A rank-one comparison for the transverse-field Ising model on a wheel with five spokes

Each site has a spin ½ with Pauli matrices X, Y, Z, and a string is a product of these. Enclose the lowest eigenvalue E₀ of
  (a) H = 2Z₁Z₂ + 2Z₁Z₅ + 2Z₁Z₆ + Z₂Z₃ + 2Z₂Z₆ + 2Z₃Z₄ + 2Z₃Z₆ + Z₄Z₅ + 2Z₄Z₆ + 2Z₅Z₆ − 5X₁ − 5X₂ − 6X₃ − 5X₄ − 6X₅ − 5X₆
  (b) H = Z₁Z₂ + Z₁Z₅ + 2Z₁Z₆ + Z₂Z₃ + 2Z₂Z₆ + Z₃Z₄ + 2Z₃Z₆ + Z₄Z₅ + 2Z₄Z₆ + 2Z₅Z₆ − 2X₁ − 2X₂ − 2X₃ − 2X₄ − 2X₅ − 2X₆
  (c) H = 2Z₁Z₂ + 2Z₁Z₅ + Z₁Z₆ + 2Z₂Z₃ + Z₂Z₆ + 2Z₃Z₄ + Z₃Z₆ + 2Z₄Z₅ + Z₄Z₆ + Z₅Z₆ − 4X₁ − 4X₂ − 4X₃ − 4X₄ − 4X₅ − 3X₆

Bounds, including intermediate ones, are rounded outwards (lower ones down, upper ones up). Percentages come from the rounded numbers as printed.

(a) Write H = T + V, with T the field. Flipping all spins changes neither. In the Z basis and in binary order from all up, with the first spin kept up, V = 18, −2, 8, −4, 8, −4, 2, −2, 8, −4, −2, −6, 6, 2, 0, 4, 8, −4, −2, −6, −2, −6, −8, −4, 2, −2, −8, −4, 0, 4, −6, 6. Adding the two minima gives E₀ ≥ −32 − 8 = −40.

By Perron–Frobenius the ground state is even under that flip, and an even excitation of T's ground state φ reverses at least two X's. In the even sector, T's lowest level is −32 and its next is Δ = 2(5 + 5) = 20 higher, so there T ≥ −12 − 20|φ⟩⟨φ|. With D = V + 21.38, this gives H + 33.38 ≥ D − Δ|φ⟩⟨φ|. As D is positive, the right side is nonnegative just when ⟨φ|D⁻¹|φ⟩ ≤ 1/Δ, and φ weights all configurations equally. Counting equal values of V together, 32⟨φ|D⁻¹|φ⟩ is
  2/13.38 + 4/15.38 + 6/17.38 + 6/19.38 + 2/21.38 + 3/23.38 + 2/25.38 + 2/27.38 + 4/29.38 + 1/39.38 ≤ 1.5997 ≤ 32/20,
which proves E₀ ≥ −33.38.

For an upper bound, take these blocks side by side (unnormalized, with Z = 1 on ↑):
  4|↑↑↑⟩ + 5|↑↑↓⟩ + 5|↑↓↑⟩ + 6|↑↓↓⟩ + 6|↓↑↑⟩ + 5|↓↑↓⟩ + 5|↓↓↑⟩ + 4|↓↓↓⟩ on sites 1, 2 and 5, with ⟨X₁⟩ = 49/51, ⟨Z₁⟩ = ⟨Z₂⟩ = ⟨Z₅⟩ = 0, ⟨X₂⟩ = ⟨X₅⟩ = 50/51, ⟨Z₁Z₂⟩ = ⟨Z₁Z₅⟩ = −10/51
  2|↑↑↑⟩ + 3|↑↑↓⟩ + 3|↑↓↑⟩ + 3|↑↓↓⟩ + 3|↓↑↑⟩ + 3|↓↑↓⟩ + 3|↓↓↑⟩ + 2|↓↓↓⟩ on sites 3, 4 and 6, with ⟨X₃⟩ = ⟨X₄⟩ = ⟨X₆⟩ = 30/31, ⟨Z₃⟩ = ⟨Z₄⟩ = ⟨Z₆⟩ = 0, ⟨Z₃Z₄⟩ = ⟨Z₃Z₆⟩ = ⟨Z₄Z₆⟩ = −5/31
A term's mean is the product of its parts' means in the blocks. This gives ⟨H⟩ = 2·(−10/51) + 2·(−10/51) + 2·(−5/31) + 2·(−5/31) + 2·(−5/31) − 5·(49/51) − 5·(50/51) − 6·(30/31) − 5·(30/31) − 6·(50/51) − 5·(30/31) ≤ −32.8241.

Hence −33.38 ≤ E₀ ≤ −32.8241, a gap of 67% of the trial energy's depth below the lowest level of the field alone (at −32). Numerically (uncertified) E₀ ≈ −33.2906, so the upper bound has 84% of the slack.

(b) Now V = 15, −5, 7, −5, 7, −5, 3, −1, 7, −5, −1, −5, 3, −1, −1, 3, 7, −5, −1, −5, −1, −5, −5, −1, 3, −1, −5, −1, −1, 3, −5, 7. Adding the two minima gives E₀ ≥ −12 − 5 = −17.

In the even sector, T's lowest level is −12 and its next is Δ = 2(2 + 2) = 8 higher, so there T ≥ −4 − 8|φ⟩⟨φ|. With D = V + 10.05, this gives H + 14.05 ≥ D − Δ|φ⟩⟨φ|. Then 32⟨φ|D⁻¹|φ⟩ is
  11/5.05 + 10/9.05 + 5/13.05 + 5/17.05 + 1/25.05 ≤ 3.9996 ≤ 32/8,
which proves E₀ ≥ −14.05.

For an upper bound, start from the state with X₁ = X₂ = X₃ = X₄ = X₅ = X₆ = 1. With c = cos θ and s = sin θ, U = exp(iθG/2) has U†PU = cP + i·sPG if P anticommutes with G. Apply U in turn for
  G = Y₂Z₆, c₁ = 15/17, s₁ = −8/17
  G = Y₄Z₆, c₂ = 15/17, s₂ = −8/17
  G = Y₅Z₆, c₃ = 12/13, s₃ = −5/13
  G = Y₁Z₆, c₄ = 12/13, s₄ = −5/13
Only products of the fixed strings have nonzero means in the starting state, so ⟨Z₁Z₂⟩ = s₁s₄ = 40/221, ⟨Z₁Z₅⟩ = s₃s₄ = 25/169, ⟨Z₁Z₆⟩ = s₄ = −5/13, ⟨Z₂Z₃⟩ = ⟨Z₃Z₄⟩ = ⟨Z₃Z₆⟩ = 0, ⟨Z₂Z₆⟩ = s₁ = −8/17, ⟨Z₄Z₅⟩ = s₂s₃ = 40/221, ⟨Z₄Z₆⟩ = s₂ = −8/17, ⟨Z₅Z₆⟩ = s₃ = −5/13, ⟨X₁⟩ = c₄ = 12/13, ⟨X₂⟩ = c₁ = 15/17, ⟨X₃⟩ = 1, ⟨X₄⟩ = c₂ = 15/17, ⟨X₅⟩ = c₃ = 12/13, ⟨X₆⟩ = c₁c₂c₃c₄ = 32400/48841. This gives ⟨H⟩ = 40/221 + 25/169 + 2·(−5/13) + 2·(−8/17) + 40/221 + 2·(−8/17) + 2·(−5/13) − 2·(12/13) − 2·(15/17) − 2 − 2·(15/17) − 2·(12/13) − 2·(32400/48841) ≤ −13.4593.

Hence −14.05 ≤ E₀ ≤ −13.4593, a gap of 40% of the trial energy's depth below the lowest level of the field alone (at −12). Numerically E₀ ≈ −14.0040, so the upper bound has 92% of the slack.

(c) Now V = 15, 5, 5, −1, 5, −1, 3, 1, 5, −1, −5, −7, 3, 1, 1, 3, 5, −1, −5, −7, −5, −7, −7, −5, 3, 1, −7, −5, 1, 3, −1, 5. Adding the two minima gives E₀ ≥ −23 − 7 = −30.

In the even sector, T's lowest level is −23 and its next is Δ = 2(3 + 4) = 14 higher, so there T ≥ −9 − 14|φ⟩⟨φ|. With D = V + 15.63, this gives H + 24.63 ≥ D − Δ|φ⟩⟨φ|. Then 32⟨φ|D⁻¹|φ⟩ is
  5/8.63 + 5/10.63 + 5/14.63 + 5/16.63 + 5/18.63 + 6/20.63 + 1/30.63 ≤ 2.2841 ≤ 32/14,
which proves E₀ ≥ −24.63.

For an upper bound, start from the state with X₁ = X₂ = X₃ = X₄ = X₅ = X₆ = 1. Apply U in turn for
  G = Z₁Y₅, c₁ = 24/25, s₁ = −7/25
  G = Y₄Z₅, c₂ = 24/25, s₂ = −7/25
  G = Y₃Z₄, c₃ = 24/25, s₃ = −7/25
  G = Z₁Y₂, c₄ = 24/25, s₄ = −7/25
Then ⟨Z₁Z₂⟩ = s₄ = −7/25, ⟨Z₁Z₅⟩ = s₁ = −7/25, ⟨Z₁Z₆⟩ = ⟨Z₂Z₆⟩ = ⟨Z₃Z₆⟩ = ⟨Z₄Z₆⟩ = ⟨Z₅Z₆⟩ = 0, ⟨Z₂Z₃⟩ = s₁s₂s₃s₄ = 2401/390625, ⟨Z₃Z₄⟩ = s₃ = −7/25, ⟨Z₄Z₅⟩ = s₂ = −7/25, ⟨X₁⟩ = c₁c₄ = 576/625, ⟨X₂⟩ = c₄ = 24/25, ⟨X₃⟩ = c₃ = 24/25, ⟨X₄⟩ = c₂c₃ = 576/625, ⟨X₅⟩ = c₁c₂ = 576/625, ⟨X₆⟩ = 1. This gives ⟨H⟩ = 2·(−7/25) + 2·(−7/25) + 2·(2401/390625) + 2·(−7/25) + 2·(−7/25) − 4·(576/625) − 4·(24/25) − 4·(24/25) − 4·(576/625) − 4·(576/625) − 3 ≤ −23.9669.

Hence −24.63 ≤ E₀ ≤ −23.9669, a gap of 69% of the trial energy's depth below the lowest level of the field alone (at −23). Numerically E₀ ≈ −24.4157, so the upper bound has 68% of the slack.